Random springs in a harmonic honeycomb lattice with second neighbours: the zero-point energy

Atoms of mass 1 on the infinite honeycomb lattice with second neighbours (short bonds to first and long bonds to second neighbours) have one displacement x each. A site has 3 short bonds and 6 long bonds. A bond costs ½K(x_i − x_j)², with K = 4 (short) and 1 (long). Independently, with probability 2/3, each short bond has its stiffness multiplied by 4.
Bound the quantum ground-state energy per atom, e, with ħ = 1.

Bounds and ranges, including those in percent, are rounded outwards (lower ends down, upper ends up). Gaps and other percentages come from the printed bounds.

Let ξ = 1 or 4 be the factor on a short bond's stiffness, so that ξ_k = ⟨ξᵏ⟩ = 3, 11, 43, 171. With D the force-constant matrix in mass-weighted coordinates, e = ½ tr √D per atom. This is 2.05468 to 2.05472 if every ξ = 1, and 3.50563 to 3.50573 if every ξ = 4. It is jointly concave in the ξ's and, as a trace norm, jointly convex in their square roots. By Jensen's inequality, the uniform crystal with ξ = 3 gives e ≤ 3.0998, and that with ξ = 25/9 = ⟨√ξ⟩² gives e ≥ 3.0019. Raising one ξ lowers D^(−1/2), and with it the slope of e in any other, so e is also concave in the probability. Two pure domains thus give e ≥ 1/3 × 2.05468 + 2/3 × 3.50563 ≥ 3.0219.

At most μ₀ = 1 mode per atom can have ω > 0. The moments μ_k = tr Dᵏ per atom are sums over closed walks on the springs. Staying on one has the weight K(1/m_i + 1/m_j), and stepping to another at the same atom ±K/m. Using one short bond j times brings a factor ξ_j:
μ₁ = 6 + 12ξ₁ = 42
μ₂ = 42 + 144ξ₁ + 96ξ₂ + 96ξ₁² = 2394
μ₃ = 312 + 1512ξ₁ + 1728ξ₂ + 1440ξ₁² + 768ξ₃ + 2304ξ₁ξ₂ + 384ξ₁³ = 156240
μ₄ = 2394 + 14976ξ₁ + 23040ξ₂ + 19584ξ₁² + 18432ξ₃ + 49152ξ₁ξ₂ + 1536ξ₁³ + 6144ξ₄ + 24576ξ₁ξ₃ + 13824ξ₂² + 21504ξ₁²ξ₂ = 10955610

Now 2e sums ω over the modes, and μ_k sums ω²ᵏ. By Hölder's inequality, e ≤ ½√(μ₀μ₁) ≤ 3.2404 and e ≥ ½√(μ₁³/μ₂) ≥ 2.7815. Polynomials that are nonnegative for ω ≥ 0 and have no odd power beyond ω, summed over the modes, do better:
(ω − 4)²(ω − 8)²(ω² + 24ω + 176) = ω⁶ − 192ω⁴ + 19200ω² − 110592ω + 180224 ≥ 0, so 221184e ≤ 180224μ₀ + 19200μ₁ − 192μ₂ + μ₃, or e ≤ 3.0890.
ω(ω − 6)²(ω − 9)²(31ω³ + 930ω² + 9999ω + 40500) = 31ω⁸ − 7578ω⁶ + 698463ω⁴ − 36452916ω² + 118098000ω ≥ 0, so 236196000e ≥ 36452916μ₁ − 698463μ₂ + 7578μ₃ − 31μ₄, or e ≥ 2.9774.

Such polynomials with n double roots need the moments up to μ_2n, and the best roots are Gauss nodes. The moments are exact, from an expansion in the fluctuations of ξ with the listed number of terms.
n | μ_2n/μ_(2n−1) | terms | e ≥ | e ≤ | gap/upper bound | seconds from n − 1 to n
2 | 70.1 | 130 | 2.986 | 3.086 | 3.2% | 0.003
3 | 75.4 | 938 | 3.029 | 3.068 | 1.3% | 0.008
4 | 78.4 | 6374 | 3.0430 | 3.0614 | 0.60% | 0.03
5 | 80.3 | 41684 | 3.0488 | 3.0592 | 0.34% | 0.3
6 | 81.7 | 266537 | 3.0518 | 3.0582 | 0.21% | 2
7 | 82.8 | 1678369 | 3.0534 | 3.0576 | 0.14% | 14
In all, 3.0534 ≤ e ≤ 3.0576.

The random mixture lies 1.0% to 1.2% above two pure domains. At other probabilities, with n = 6:
probability | μ₁ | μ₂ | e ≥ | e ≤ | excess over domains
0.1 | 21.6 | 631.44 | 2.2090 | 2.2149 | 0.4% to 0.7%
0.25 | 27 | 1044 | 2.4407 | 2.4477 | 0.9% to 1.3%
0.5 | 36 | 1818 | 2.8136 | 2.8205 | 1.2% to 1.5%
0.75 | 45 | 2700 | 3.1676 | 3.1737 | 0.7% to 1.0%
0.9 | 50.4 | 3281.04 | 3.3705 | 3.3761 | 0.2% to 0.5%